Two electrons in He₄⁶⁺, with neighbouring nuclei 0.4 bohr apart

Nuclei of charges 2, 2, 2 and 2 are fixed in order round a square of side 0.4 bohr. In atomic units and in the continuum, an electron has h = −∇²/2 − Σ Zₖ/rₖ. Bound the lowest level E of H = h₁ + h₂ + 1/r₁₂.

Final and intermediate bounds are rounded outwards (lower ones down, upper ones up). Gaps come from the printed bounds.

1. The united atom. Sharing the kinetic energy and the repulsion as 1/4, 1/4, 1/4, 1/4 makes H an average of ions of charge 8. Their bare ground state has ⟨r₁₂⟩ = 35/128, so Bazley's projection gives E ≥ −64 + min(128/35, 24) = −2112/35 ≥ −60.35.

2. The two lowest levels e₁ and e₂ of h. With K = (κ² − ∇²)/2, each 1/rₖ is K/κ on e^(−κrₖ) and at most K/(2κ) on its K-orthogonal complement (Coulomb Sturmians). In K's inner product their normalized overlap is S = (1 + κd)e^(−κd) at distance d. So h's nth level is at least −κ²/2 if Σ Zₖ + λₙ ≤ 2κ, where λₙ is the nth largest eigenvalue of SₖₗZₗ.
At κ = 5.82, S is at most 0.3245 (d = 0.4) and 0.1596 (d = 0.4√2), and λ₁ is at most the largest row sum:
nuclei 1, 2, 3 and 4: 2 + 4·0.3245 + 2·0.1596 ≤ 3.618
As 8 + 3.618 ≤ 2·5.82, e₁ ≥ −5.82²/2 ≥ −16.94.
At κ = 4.76, S, rounded up by less than 0.001, is 0.433 and 0.250, and by interlacing λ₂ is at most the largest absolute row sum after subtracting 0.432 from every S:
nuclei 1, 2, 3 and 4: 2·0.568 + 4·0.001 + 2·0.183 = 1.506
As 8 + 1.506 ≤ 2·4.76, e₂ ≥ −11.33. Without repulsion, E ≥ −2·16.94 = −33.88.

3. Projecting on the unknown orbital. With Δ = e₂ − e₁, the dipole sum rule limits each coordinate's variance in h's ground state to 1/(2Δ), so ⟨r₁₂⟩ ≤ √(3/Δ) for two electrons in it. Bazley's bound 2e₁ + min(√(Δ/3), Δ) rises with both levels, so their lower bounds may stand in.
E ≥ −2·16.94 + min(√(5.61/3), 5.61) ≥ −32.52.

4. A trial state. Put both electrons in (1 + s)e^(−s) at the centre of charge, with s = 5.1r. Its kinetic energy is (3/14)·5.1², its self-repulsion is (5373/12544)·5.1, and its potential is 5.1·v(s), with v = 1/s − (1/s + 19/14 + 5s/7 + s²/7)e^(−2s).
Charge 8 at distance 0.4√(1/2): s ≤ 1.4425 and v ≥ 0.50456.
So E ≤ (3/7)·5.1² − 10.2·(8·0.50456) + (5373/12544)·5.1 ≤ −27.84.

Result: −32.52 ≤ E ≤ −27.84. Relative to the trial state's total binding, 27.84, the gaps are 117% (united atom), 21.7% (no repulsion) and 16.8% (sum rule). A Gaussian basis gives e₁ ≈ −15.51 and e₂ ≈ −8.07 (uncertified), with which step 3 would give −29.45.

Second case. Nuclei of charges 2, 2, 2 and 2 are fixed in order round a square of side 0.6 bohr.

1. The united atom. As in the last case.

2. The two lowest levels e₁ and e₂ of h.
At κ = 5.40, S is at most 0.1661 (d = 0.6) and 0.0572 (d = 0.6√2), and λ₁ is at most the largest row sum:
nuclei 1, 2, 3 and 4: 2 + 4·0.1661 + 2·0.0572 ≤ 2.779
As 8 + 2.779 ≤ 2·5.40, e₁ ≥ −5.40²/2 = −14.58.
At κ = 4.93, S, rounded up by less than 0.001, is 0.206 and 0.080, and by interlacing λ₂ is at most the largest absolute row sum after subtracting 0.205 from every S:
nuclei 1, 2, 3 and 4: 2·0.795 + 4·0.001 + 2·0.126 = 1.846
As 8 + 1.846 ≤ 2·4.93, e₂ ≥ −12.16. Without repulsion, E ≥ −2·14.58 = −29.16.

3. Projecting on the unknown orbital.
E ≥ −2·14.58 + min(√(2.42/3), 2.42) ≥ −28.27.

4. A trial state. Put both electrons in (1 + s)e^(−s) at the centre of charge, with s = 4r. Its kinetic energy is (3/14)·4², its self-repulsion is (5373/12544)·4, and its potential is 4·v(s), with v = 1/s − (1/s + 19/14 + 5s/7 + s²/7)e^(−2s).
Charge 8 at distance 0.6√(1/2): s ≤ 1.6971 and v ≥ 0.46940.
So E ≤ (3/7)·4² − 8·(8·0.46940) + (5373/12544)·4 ≤ −21.47.

Result: −28.27 ≤ E ≤ −21.47. Relative to the trial state's total binding, 21.47, the gaps are 181% (united atom), 35.8% (no repulsion) and 31.7% (sum rule). A Gaussian basis gives e₁ ≈ −12.15 and e₂ ≈ −7.60 (uncertified), with which step 3 would give −23.07.

Third case. Nuclei of charges 2, 2, 2 and 2 are fixed in order round a square of side 0.8 bohr.

1. The united atom. As in the last case.

2. The two lowest levels e₁ and e₂ of h.
At κ = 5.19, S is at most 0.0811 (d = 0.8) and 0.0194 (d = 0.8√2), and λ₁ is at most the largest row sum:
nuclei 1, 2, 3 and 4: 2 + 4·0.0811 + 2·0.0194 ≤ 2.364
As 8 + 2.364 ≤ 2·5.19, e₁ ≥ −5.19²/2 ≥ −13.47.
At κ = 4.98, S, rounded up by less than 0.001, is 0.093 and 0.024, and by interlacing λ₂ is at most the largest absolute row sum after subtracting 0.092 from every S:
nuclei 1, 2, 3 and 4: 2·0.908 + 4·0.001 + 2·0.069 = 1.958
As 8 + 1.958 ≤ 2·4.98, e₂ ≥ −12.41. Without repulsion, E ≥ −2·13.47 = −26.94.

3. Projecting on the unknown orbital.
E ≥ −2·13.47 + min(√(1.06/3), 1.06) ≥ −26.35.

4. A trial state. Put both electrons in (1 + s)e^(−s) at the centre of charge, with s = 3.3r. Its kinetic energy is (3/14)·3.3², its self-repulsion is (5373/12544)·3.3, and its potential is 3.3·v(s), with v = 1/s − (1/s + 19/14 + 5s/7 + s²/7)e^(−2s).
Charge 8 at distance 0.8√(1/2): s ≤ 1.8668 and v ≥ 0.44664.
So E ≤ (3/7)·3.3² − 6.6·(8·0.44664) + (5373/12544)·3.3 ≤ −17.50.

Result: −26.35 ≤ E ≤ −17.50. Relative to the trial state's total binding, 17.50, the gaps are 245% (united atom), 53.9% (no repulsion) and 50.6% (sum rule). A Gaussian basis gives e₁ ≈ −10.03 and e₂ ≈ −7.03 (uncertified), with which step 3 would give −19.06.